Six quantum particles joined as a network of 7 bonds: bounds from springs

Six distinguishable particles of mass 1, except that number 1 has mass 4, move in the two-dimensional continuum at zero total momentum. They are bonded along 13, 23, 25, 34, 36, 45, 56, and H = Σpᵢ²/2mᵢ + Σ_bonds v(r), with ħ = 1. Bound the ground-state energy E for v = −1/√r and v = r³.

Bounds are rounded outwards (lower ones down, upper ones up), and the constants in their formulas in the safe direction. Percentages come from the printed numbers.

If the kinetic energy is at least Σap², with each p conjugate to its bond, then E is at least the sum of the lowest levels e(a) of ap² + v. The naive split divides each particle's 1/2m equally among its bonds. Any springs kr²/2 on the bonds give a split that wastes nothing: if their ground state has ⟨r²⟩ = D on a bond, then a = kD²/2 and p = Σₗ⟨rₗ·r⟩pₗ/⟨r²⟩ (optimized Hall–Post). In the tables D, a and e are rounded down in turn, and sums count each bond of a row. For k = 1 the normal modes' z = ω² solve (z − 2)²(4z³ − 37z² + 88z − 27) = 0, and are 0.359, 2, 2, 3.47, 5.42, so Σω = ΣD ≈ 7.62.
bonds | naive a | D | a
13 | 1/8 + 1/8 = 1/4 | 0.927215 | 0.429863
23, 34, 36 | 1/4 + 1/8 = 3/8 | 1.098667 | 0.603534
25, 45, 56 | 1/4 + 1/6 = 5/12 | 1.131777 | 0.640459

For v = −1/√r, scaling gives e(a) ≥ −0.645655/a^(1/3). The best springs obey k ∝ 1/D^(5/4), solved by iteration (0.05 s) and rounded.
bond | naive e | e at k = 1 | tuned k | D | a | e
13 | −1.0250 | −0.85551 | 1 | 0.95883 | 0.45967 | −0.83661
23 (×3) | −0.8954 | −0.76402 | 0.64 | 1.37114 | 0.60160 | −0.76483
25 (×3) | −0.8645 | −0.74904 | 0.59 | 1.46009 | 0.62889 | −0.75361
Summing over bonds gives E ≥ −6.3047 (naive), −5.39469 (k = 1) and −5.39193 (tuned k). Parabolas α + 0.181 kr²/2 that touch v lie above it, so envelope theory gives Σα + Σω ≤ −6.5730 + 6.1759 × √0.181, and E ≤ −3.9455. A Gaussian with variances sD has ⟨H⟩ ≤ 1.5440/s − 6.7103/s^(1/4), so E ≤ −5.1738 at s = 0.895. Write it as exp(−ρ²/4s). Any function of this hyperradius ρ sees at most −0.61760∇² − 11.546/√ρ in 10 dimensions, the operator that reproduces those terms, so E ≤ −5.2237. A sum of 50 Gaussians reaches −5.3126 (10 s).
Thus −5.39193 ≤ E ≤ −5.3126. Relative to the best upper bound, the three splits fall short by 19%, 1.5% and 1.5%, and the envelope misses by 26%. Tuning the springs closes 3% of the gap left at k = 1.

For v = r³, scaling gives e(a) ≥ 2.18746 a^(3/5). The best springs obey k ∝ √D, solved by iteration (0.05 s) and rounded.
bond | naive e | e at k = 1 | tuned k | D | a | e
13 | 0.952 | 1.318069 | 0.92 | 0.961221 | 0.425015 | 1.309129
23 (×3) | 1.214 | 1.615701 | 0.99 | 1.104659 | 0.604034 | 1.616504
25 (×3) | 1.293 | 1.674306 | 1 | 1.133036 | 0.641885 | 1.676542
Summing over bonds gives E ≥ 8.473 (naive), 11.188090 (k = 1) and 11.188267 (tuned k). Parabolas α + 2.53 kr²/2 that touch v lie below it, so envelope theory gives Σα + Σω ≥ −2.007 + 7.564 × √2.53, and E ≥ 10.024. A Gaussian with variances sD has ⟨H⟩ ≤ 1.8911/s + 30.244 s^(3/2), so E ≤ 11.235 at s = 0.281. Functions of its hyperradius see at most −0.75644∇² + 0.89143 ρ³ in 10 dimensions, so E ≤ 11.220. A sum of 50 Gaussians reaches 11.202 (7.5 s).
Thus 11.188267 ≤ E ≤ 11.202. Relative to the best upper bound, the three splits fall short by 24%, 0.12% and 0.12%, and the envelope misses by 11%. Tuning the springs closes 1% of the gap left at k = 1.